Infinite repulsion and resonating singlets on a graph of seven sites and eleven bonds

N electrons, at most one to a site, have the one-particle Hamiltonian T for each spin. Enclose the lowest eigenvalue E₀ for
  (a) T = (−c₁†c₂ − 2c₁†c₃ − 4c₂†c₃ − 2c₂†c₄ − 4c₃†c₄ − 2c₃†c₅ − 2c₃†c₆ − 2c₃†c₇ − c₅†c₆ − c₅†c₇ − c₆†c₇ + h.c.) + c₁†c₁ − 2c₂†c₂ − 22c₃†c₃ − 5c₄†c₄ + c₆†c₆; N = 6
  (b) T = (−2c₁†c₂ + 2c₁†c₃ − c₂†c₃ − 2c₂†c₄ − 4c₃†c₄ − 4c₃†c₅ − 2c₃†c₆ − 2c₃†c₇ − 2c₅†c₆ − 2c₅†c₇ − c₆†c₇ + h.c.) − 6c₁†c₁ − c₂†c₂ − 16c₃†c₃ − 5c₄†c₄ − 5c₅†c₅; N = 6
  (c) T = (c₁†c₂ + c₁†c₃ − 5c₂†c₃ − 2c₂†c₄ − 2c₃†c₄ − 2c₃†c₅ − 2c₃†c₆ − 2c₃†c₇ − c₅†c₆ − c₅†c₇ − c₆†c₇ + h.c.) − 8c₂†c₂ − 16c₃†c₃ − c₅†c₅; N = 6
  (d) T = (−c₁†c₂ − c₁†c₃ − 2c₂†c₃ − c₂†c₄ − c₃†c₄ − c₃†c₅ − c₃†c₆ − c₃†c₇ − c₅†c₆ − c₅†c₇ − c₆†c₇ + h.c.) − c₂†c₂ − 4c₃†c₃; N = 6

Bounds are rounded outwards (lower ones down, upper ones up). Percentages come from the rounded numbers as printed.

(a) Let P remove double occupancy, so that the Hamiltonian is H = PTP, summed over spins. For b = Σ vᵢcᵢ, the positive operator bPb†, summed over spins, acts as 2Σ vᵢ²(1 − nᵢ) minus the cross terms of b†b (Brandt and Giesekus). With b = c₁ + c₂ + 2c₃, c₂ + 2c₃ + 2c₄, 2c₃ + c₅ + c₆ + c₇, the vᵢ² add to (1, 2, 12, 4, 1, 1, 1), and
  H = Σ bPb† − 44 + 3n₁ + 2n₂ + 2n₃ + 3n₄ + 2n₅ + 3n₆ + 2n₇.
Filling the six sites with the smallest coefficients gives E₀ ≥ −44 + 14 = −30.

Apply every b† of both spins to the vacuum, and then P. Each Pb† annihilates the result, since Pb†P = Pb† and b†² = 0. Up to a common factor, each b†↑b†↓ places one singlet (i,j) = (c†ᵢ↑c†ⱼ↓ + c†ⱼ↑c†ᵢ↓)/√2 with amplitude vᵢvⱼ. Two coverings of the same sites form loops together, and overlap by (−½)^(N/2 − loops). Each row collects the coverings with the same empty sites:
empty sites | state | squared norm
5 | 4(1,2)(3,4)(6,7) + 4(1,3)(2,4)(6,7) | 16 + 16 − 16 = 16
6 | 4(1,2)(3,4)(5,7) + 4(1,3)(2,4)(5,7) | 16 + 16 − 16 = 16
7 | 4(1,2)(3,4)(5,6) + 4(1,3)(2,4)(5,6) | 16 + 16 − 16 = 16
The squares vanish on this state. Its energy is the rest of H with every nᵢ = 1, less the empty sites' coefficients averaged by these norms: ⟨H⟩ = −27 − (32·2 + 16·3)/48 = −88/3 ≤ −29.3333.

Hence −30 ≤ E₀ ≤ −29.3333, a gap of 50% of the trial energy's depth below the best single configuration (at −28). Numerically (uncertified) E₀ ≈ −29.4499, so the lower bound has 83% of the slack.

(b) With b = 2c₁ + c₂ − c₃, c₂ + 2c₃ + 2c₄, 2c₃ + 2c₅ + c₆ + c₇, the vᵢ² add to (4, 2, 9, 4, 4, 1, 1), and
  H = Σ bPb† − 50 + 2n₁ + 3n₂ + 2n₃ + 3n₄ + 3n₅ + 2n₆ + 2n₇.
Filling the six sites with the smallest coefficients gives E₀ ≥ −50 + 14 = −36.

The projected product has the parts
empty sites | state | squared norm
5 | 8(1,2)(3,4)(6,7) − 4(1,3)(2,4)(6,7) | 64 + 16 + 32 = 112
6 | 16(1,2)(3,4)(5,7) − 8(1,3)(2,4)(5,7) | 256 + 64 + 128 = 448
7 | 16(1,2)(3,4)(5,6) − 8(1,3)(2,4)(5,6) | 256 + 64 + 128 = 448
So ⟨H⟩ = −33 − (112·3 + 896·2)/1008 = −316/9 ≤ −35.1111.

Hence −36 ≤ E₀ ≤ −35.1111, a gap of 42% of the trial energy's depth below the best single configuration (at −33). Numerically E₀ ≈ −35.1283, so the lower bound has 98% of the slack.

(c) With b = c₁ − c₂ − c₃, 2c₂ + 2c₃ + c₄, 2c₃ + c₅ + c₆ + c₇, the vᵢ² add to (1, 5, 9, 1, 1, 1, 1), and
  H = Σ bPb† − 38 + 2n₁ + 2n₂ + 2n₃ + 2n₄ + n₅ + 2n₆ + 2n₇.
Filling the six sites with the smallest coefficients gives E₀ ≥ −38 + 11 = −27.

The projected product has the parts
empty sites | state | squared norm
5 | −2(1,2)(3,4)(6,7) − 2(1,3)(2,4)(6,7) | 4 + 4 − 4 = 4
6 | −2(1,2)(3,4)(5,7) − 2(1,3)(2,4)(5,7) | 4 + 4 − 4 = 4
7 | −2(1,2)(3,4)(5,6) − 2(1,3)(2,4)(5,6) | 4 + 4 − 4 = 4
So ⟨H⟩ = −25 − (4 + 8·2)/12 = −80/3 ≤ −26.6666.

Hence −27 ≤ E₀ ≤ −26.6666, a gap of 20% of the trial energy's depth below the best single configuration (at −25). Numerically E₀ ≈ −26.9134, so the upper bound has 74% of the slack.

(d) With b = c₁ + c₂ + c₃, c₂ + c₃ + c₄, c₃ + c₅ + c₆ + c₇, the vᵢ² add to (1, 2, 3, 1, 1, 1, 1), and
  H = Σ bPb† − 20 + 2n₁ + 3n₂ + 2n₃ + 2n₄ + 2n₅ + 2n₆ + 2n₇.
Filling the six sites with the smallest coefficients gives E₀ ≥ −20 + 12 = −8.

The projected product has the parts
empty sites | state | squared norm
5 | (1,2)(3,4)(6,7) + (1,3)(2,4)(6,7) | 1 + 1 − 1 = 1
6 | (1,2)(3,4)(5,7) + (1,3)(2,4)(5,7) | 1 + 1 − 1 = 1
7 | (1,2)(3,4)(5,6) + (1,3)(2,4)(5,6) | 1 + 1 − 1 = 1
So ⟨H⟩ = −5 − (3·2)/3 = −7.

Hence −8 ≤ E₀ ≤ −7, a gap of 50% of the trial energy's depth below the best single configuration (at −5). Numerically E₀ ≈ −7.0207, so the lower bound has 98% of the slack.